Order of two Bloch levels at M in a hexagonal lattice with space group P6mm

A particle in the infinite continuum has H = −∇² + V, with

V = −0.1 C₁ + 0.1 C₂
C₁ = sin 2z
C₂ = [cos x + cos y + cos(x − y)] cos z

The coordinates are the phases bᵢ·r of the cell's reciprocal basis, so ∇² = ∂x² + ∂x∂y + ∂y² + 0.25∂z², with energies in units of ħ²b₁²/2m. Reciprocal vectors G = (h, j, l) have integer entries, and |G|² = h² + hj + j² + 0.25l².

At Bloch vector k = (1/2, 0, 0), sector A is even under (x, y, z) → (x, x − y, z), and odd under (−x, −x + y, z). Sector B is even under (−x, −x + y, z) and (−x, −y, z). Bound their lowest levels, E_A and E_B, and Δ = E_B − E_A.

Bounds are rounded outwards (lower ones down, upper ones up), and each term in a sum's upper bound is rounded up. Percentages, and bounds on Δ for this V, come from the printed numbers.

Term by term V ≥ −(0.1×1 + 0.1×3) = −0.4, and subdividing the cell proves V ≥ v = −0.349.

Sector A has symmetrized waves of kinetic energy 0.25, 0.5, 0.5, …, of which five are needed.

function | kinetic energy t | mean square
f₁ = sin(x/2) | 0.25 | 1/2
f₂ = sin(x/2) cos z | 0.5 | 1/4
f₃ = sin(x/2) sin 2z | 1.25 | 1/4
f₄ = sin(3x/2 − y) cos z + sin(x/2 + y) cos z | 2 | 1/2
f₅ = sin(3x/2) cos z | 2.5 | 1/4

C₁f₁ = f₃
C₂f₁ = −(1/2) f₂ + (1/2) f₄ + (1/2) f₅
Vf₁ = −0.05 f₂ − 0.1 f₃ + 0.05 f₄ + 0.05 f₅

So f₁ has energy θ = 0.25, and squared couplings (after normalization) w₂ = 0.05²/2 = 0.00125, w₃ = 0.1²/2 = 0.005, w₄ = 0.05² = 0.0025 and w₅ = 0.05²/2 = 0.00125. Orthogonal to f₁, H ≥ t + v ≥ 0.5 − 0.349 = 0.151. By the Schur complement, any E below 0.151 with Σ w/(t + v − E) ≤ θ − E is a lower bound. At E = 0.13 the sum is 0.00125/0.021 + 0.005/0.771 + 0.0025/1.521 + 0.00125/2.021 ≤ 0.060 + 0.007 + 0.002 + 0.001 = 0.070, and θ − E = 0.12, so E_A ≥ 0.13. Temple's inequality gives nothing from f₁, since 0.151, the bound on the sector's second level, doesn't exceed θ. V averages 0 in f₂, so f₁ + u f₂ has energy (0.25 − 0.05 u + 0.25 u²)/(1 + 0.5 u²), and u = 0.2 gives E_A ≤ 0.25.

Sector B starts at t = 0.25, 0.5, 0.5, …, of which six are needed.

function | t | mean square
g₁ = cos(x/2) | 0.25 | 1/2
g₂ = cos(x/2) cos z | 0.5 | 1/4
g₃ = cos(x/2 − y) cos z | 1 | 1/4
g₄ = cos(x/2) sin 2z | 1.25 | 1/4
g₅ = cos(3x/2 − y) cos z + cos(x/2 + y) cos z | 2 | 1/2
g₆ = cos(3x/2) cos z | 2.5 | 1/4

C₁g₁ = g₄
C₂g₁ = (1/2) g₂ + g₃ + (1/2) g₅ + (1/2) g₆
Vg₁ = 0.05 g₂ + 0.1 g₃ − 0.1 g₄ + 0.05 g₅ + 0.05 g₆

Here θ = 0.25, and w₂ = 0.05²/2 = 0.00125, w₃ = 0.1²/2 = 0.005, w₄ = 0.1²/2 = 0.005, w₅ = 0.05² = 0.0025 and w₆ = 0.05²/2 = 0.00125. E must stay below 0.5 − 0.349 = 0.151. At E = 0.13 the sum is 0.00125/0.021 + 0.005/0.521 + 0.005/0.771 + 0.0025/1.521 + 0.00125/2.021 ≤ 0.060 + 0.010 + 0.007 + 0.002 + 0.001 = 0.080, and θ − E = 0.12, so E_B ≥ 0.13. Temple fails, as 0.151 ≤ θ. V averages 0 in g₃, so g₁ + u g₃ has energy (0.25 + 0.1 u + 0.5 u²)/(1 + 0.5 u²), and u = −0.13 gives E_B ≤ 0.25.

So far −0.12 ≤ Δ ≤ 0.12, which leaves the order open. Now let P project on a sector's n functions of least kinetic energy, listed above or not. Ritz's upper bound ignores the rest. Schur's lower bound keeps the couplings to them, but lowers V to −0.349 among them. Aronszajn's lowers W = V + 0.349 ≥ 0 to WP(PWP)⁻¹PW, and also bounds the second level, which Temple's inequality needs.

sector | n | Ritz (upper) | Schur | Aronszajn | Temple | (upper − best lower)/splitting | time
A | 1 | 0.25 | 0.13 | 0.14 | no bound | 1584% | 5 ms
A | 3 | 0.2450 | 0.2348 | 0.2352 | 0.2014 | 141% | 5 ms
A | 8 | 0.23851 | 0.23779 | 0.23780 | 0.23197 | 10% | 5 ms
A | 18 | 0.237916 | 0.237904 | 0.237904 | 0.237721 | 0.17% | 5 ms
A | 40 | 0.23790560 | 0.23790541 | 0.23790541 | 0.23790072 | 0.0027% | 7 ms
B | 1 | 0.25 | 0.13 | 0.14 | no bound | 1584% | 4 ms
B | 3 | 0.245 | 0.222 | 0.224 | 0.135 | 302% | 4 ms
B | 8 | 0.2333 | 0.2305 | 0.2305 | 0.2122 | 40% | 4 ms
B | 18 | 0.23106 | 0.23094 | 0.23095 | 0.22976 | 1.6% | 5 ms
B | 40 | 0.23096109 | 0.23096018 | 0.23096019 | 0.23093860 | 0.013% | 7 ms
B | 88 | 0.23096025 | 0.23096024 | 0.23096024 | 0.23096020 | 0.00014% | 16 ms

Hence −0.00694536 ≤ Δ ≤ −0.00694516, and B is lower. Among all the levels at this k (uncertified), E_A is band 2 and E_B is band 1.

First-order perturbation theory gives Δ = 0, missing the splitting. Second order gives 0.25 − 0.00125/0.25 − 0.005/1 − 0.0025/1.75 − 0.00125/2.25 ≈ 0.23802 for A, which is provably too high, by about 1.6% of |Δ|. For B it gives 0.25 − 0.00125/0.25 − 0.005/0.75 − 0.005/1 − 0.0025/1.75 − 0.00125/2.25 ≈ 0.23135, which is provably too high, by about 5.6% of |Δ|.

With λV in place of V, the two unrounded second-order sums predict Δ ≈ −0.006667 λ².

λ | predicted | certified Δ
−1 | −0.00667 | [−0.00695, −0.00694]
0.25 | −0.000417 | [−0.000418, −0.000417]
0.5 | −0.00167 | [−0.00169, −0.00168]
1 | −0.00667 | [−0.00695, −0.00694]
2 | −0.0267 | [−0.0306, −0.0305]
4 | −0.107 | [−0.132, −0.131]